Band minimum with Raman-type spin–orbit coupling, in a hexagonal lattice with plane group p31m

A spin-½ particle in the infinite plane has H = p² + 1.5 p₁σy + 0.8 σz + V, where p₁ and p₂ are the components of −i∇ along ∇x and across it (on the side of ∇y), and

V = 0.5 C₁ + 0.4 C₂ + 0.1 C₃
C₁ = cos x + cos y + cos(x − y)
C₂ = sin(2x − y) − sin(x − 2y) − sin(x + y)
C₃ = cos(3x − 2y) + cos(3x − y) + cos(2x − 3y) + cos(2x + y) + cos(x − 3y) + cos(x + 2y)

The coordinates are the phases bᵢ·r of the cell's reciprocal basis, so ∇² = ∂x² + ∂x∂y + ∂y², with energies in units of ħ²b₁²/2m. Reciprocal vectors G = (h, j) have integer entries, and |G|² = h² + hj + j². Bound its least energy E₁ over all Bloch vectors. Γ is the point k = 0.

Bounds are rounded outwards (lower ones down, upper ones up), and squared distances are rounded up. Percentages come from the printed numbers.

Term by term V ≥ −(0.5×3 + 0.4×3 + 0.1×6) = −3.3, and subdividing the cell proves V ≥ v = −1.2. First bound E₀, the least energy of p² + V, whose eigenfunction is positive and so fully symmetric.

function | t = p² | mean square
f₁ = 1 | 0 | 1
f₂ = cos x + cos y + cos(x − y) | 1 | 3/2
f₃ = cos(2x − y) + cos(x − 2y) + cos(x + y) | 3 | 3/2
f₄ = sin(2x − y) − sin(x − 2y) − sin(x + y) | 3 | 3/2
f₅ = cos 2x + cos 2y + cos(2x − 2y) | 4 | 3/2
f₆ = cos(3x − 2y) + cos(3x − y) + cos(2x − 3y) + cos(2x + y) + cos(x − 3y) + cos(x + 2y) | 7 | 3
f₇ = sin(3x − 2y) + sin(3x − y) − sin(2x − 3y) − sin(2x + y) − sin(x − 3y) − sin(x + 2y) | 7 | 3
f₈ = cos 3x + cos 3y + cos(3x − 3y) | 9 | 3/2
f₉ = cos(4x − 2y) + cos(2x − 4y) + cos(2x + 2y) | 12 | 3/2
f₁₀ = cos(4x − 3y) + cos(4x − y) + cos(3x − 4y) + cos(3x + y) + cos(x − 4y) + cos(x + 3y) | 13 | 3

C₁f₁ = f₂
C₂f₁ = f₄
C₃f₁ = f₆
Vf₁ = 0.5 f₂ + 0.4 f₄ + 0.1 f₆
C₁f₂ = (3/2) f₁ + f₂ + f₃ + (1/2) f₅
C₂f₂ = (1/2) f₇
C₃f₂ = f₃ + f₅ + (1/2) f₆ + f₈ + f₉ + (1/2) f₁₀
Vf₂ = 0.75 f₁ + 0.5 f₂ + 0.6 f₃ + 0.35 f₅ + 0.05 f₆ + 0.2 f₇ + 0.1 f₈ + 0.1 f₉ + 0.05 f₁₀

Orthogonal to f₁ and f₂, p² + V ≥ t + v ≥ 3 − 1.2 = 1.8. So E = −0.347 is a lower bound if the Schur complement of p² + V − E on f₁ and f₂ is nonnegative. Each other function lowers that by at most the product of its couplings over t + v − E, which leaves [[a, b], [b, c]], with
a = 0.347 − 0.24/2.147 − 0.03/6.147 ≥ 0.2303
c = 2.7705 − 0.54/2.147 − 0.18375/3.147 − 0.1275/6.147 − 0.015/8.147 − 0.015/11.147 − 0.0075/12.147 ≥ 2.436
|b| = |0.75 − 0.015/6.147| ≤ 0.7476
As a > 0 and ac ≥ b², E₀ ≥ −0.347. From above, f₁ + u f₂ has energy (1.5 u + 2.25 u²)/(1 + 1.5 u²), and u = −0.29 gives E₀ ≤ −0.218. More functions give −0.2984 ≤ E₀ ≤ −0.2983.

Without V the least energy is min [p² − √(2.25 p² + 0.64)] = −3049/3600, so E₁ ≥ −2.047. Multiplying the minimizing spinor plane wave by that eigenfunction gives E₁ ≤ E₀ − 3049/3600 ≤ −1.145. Completing squares, H = (p₁ + 0.75σy)² + p₂² − 0.5625 + 0.8σz + V. A gauge field, even a matrix one, can't bring the kinetic energy below that of the spinor's modulus, so this diamagnetic inequality gives E₁ ≥ E₀ − 0.5625 − 0.8 ≥ −1.661. Or give a share s of p² to the spin terms and the rest to V, and add the two parts' least energies. These rows include the best of s = 0.1, 0.2, …, 0.9:

s | spin part ≥ | lattice part ≥ | E₁ ≥
0.5 | −1.268 | −0.432 | −1.700
0.7 | −1.003 | −0.528 | −1.531
0.9 | −0.881 | −0.717 | −1.598

V's symmetries that keep the two axes, with the spin turned to match and time reversed for each reflection, leave 1/2 of the zone, a polygon with corners M = (1/2, 0), M′ = (−1/2, 0), K = (1/3, 1/3), K′ = (−1/3, 2/3) and K′′ = (−2/3, 1/3). Keep 146 spinor waves, and use H ≥ p² − 1.5 |p| − 2 on the rest, with |p| ≥ |G| − max |k|, in a Schur complement at energy 0.4, to get a lower matrix. Cut the domain into cells, and let μ be the lower matrix's least eigenvalue at k, which is at most the lowest band there. For any point c, μ − |k − c|² is concave in k, so its least value at the corners bounds the whole cell. With rounded entries, eight triangles give E₁ ≥ −1.297:

corners | μ there | c | squared distance to c | least difference
(−1/12, 1/6), M′, K′′ | −1.195, −1.250, −1.185 | (−0.33, 0.07) | 0.095, 0.046, 0.095 | −1.296
(−1/12, 1/6), K′, K′′ | −1.195, −1.185, −1.185 | (−0.4, 0.4) | 0.081, 0.094, 0.094 | −1.279
(0, 0), M′, (−1/12, 1/6) | −1.212, −1.250, −1.195 | (−0.3, 0.02) | 0.085, 0.045, 0.101 | −1.297
(1/12, 1/3), K′, (−1/12, 1/6) | −1.169, −1.185, −1.195 | (−0.2, 0.4) | 0.066, 0.054, 0.041 | −1.239
(1/12, 1/3), K, K′ | −1.169, −1.185, −1.185 | (0, 0.5) | 0.021, 0.084, 0.084 | −1.269
M, (0, 0), (−1/12, 1/6) | −1.250, −1.212, −1.195 | (0.28, 0.02) | 0.045, 0.085, 0.101 | −1.297
M, (1/12, 1/3), (−1/12, 1/6) | −1.250, −1.169, −1.195 | (0.27, 0.07) | 0.042, 0.056, 0.101 | −1.296
M, K, (1/12, 1/3) | −1.250, −1.185, −1.169 | (0.41, 0.07) | 0.007, 0.056, 0.091 | −1.260

Ritz's value at M′ gives E₁ ≤ −1.249243. The slack is the distance to the best upper bound, as a share of E₀ − E₁ ≈ 0.951. Now bisect the worst cell repeatedly, each half keeping its parent's bound if that is better. Here the corner values and distances aren't rounded.

method | E₁ ≥ | slack | time
diamagnetic | −1.661 | 43% | –
sharing, s = 0.7 | −1.531 | 30% | –
three triangles | −1.501 | 26% | 55 ms
eight triangles | −1.295 | 4.8% | 0.2 s
30 triangles | −1.2513 | 0.22% | 0.95 s
120 triangles | −1.249265 | 0.0023% | 3.8 s

So −1.249265 ≤ E₁ ≤ −1.249243. At Γ the band is at least −1.212, so the minimum isn't there. The spin terms gain between 1.12 and 1.13 times what they do without V. At other couplings:

spin–orbit terms times | E₀ − E₁ | without V | a near-best k
0.5 | [0.816, 0.817] | 0.800 | (0, 0)
1 | [0.950, 0.951] | 0.847 | (−0.50, 0)
1.5 | [1.426, 1.427] | 1.392 | (0, 0)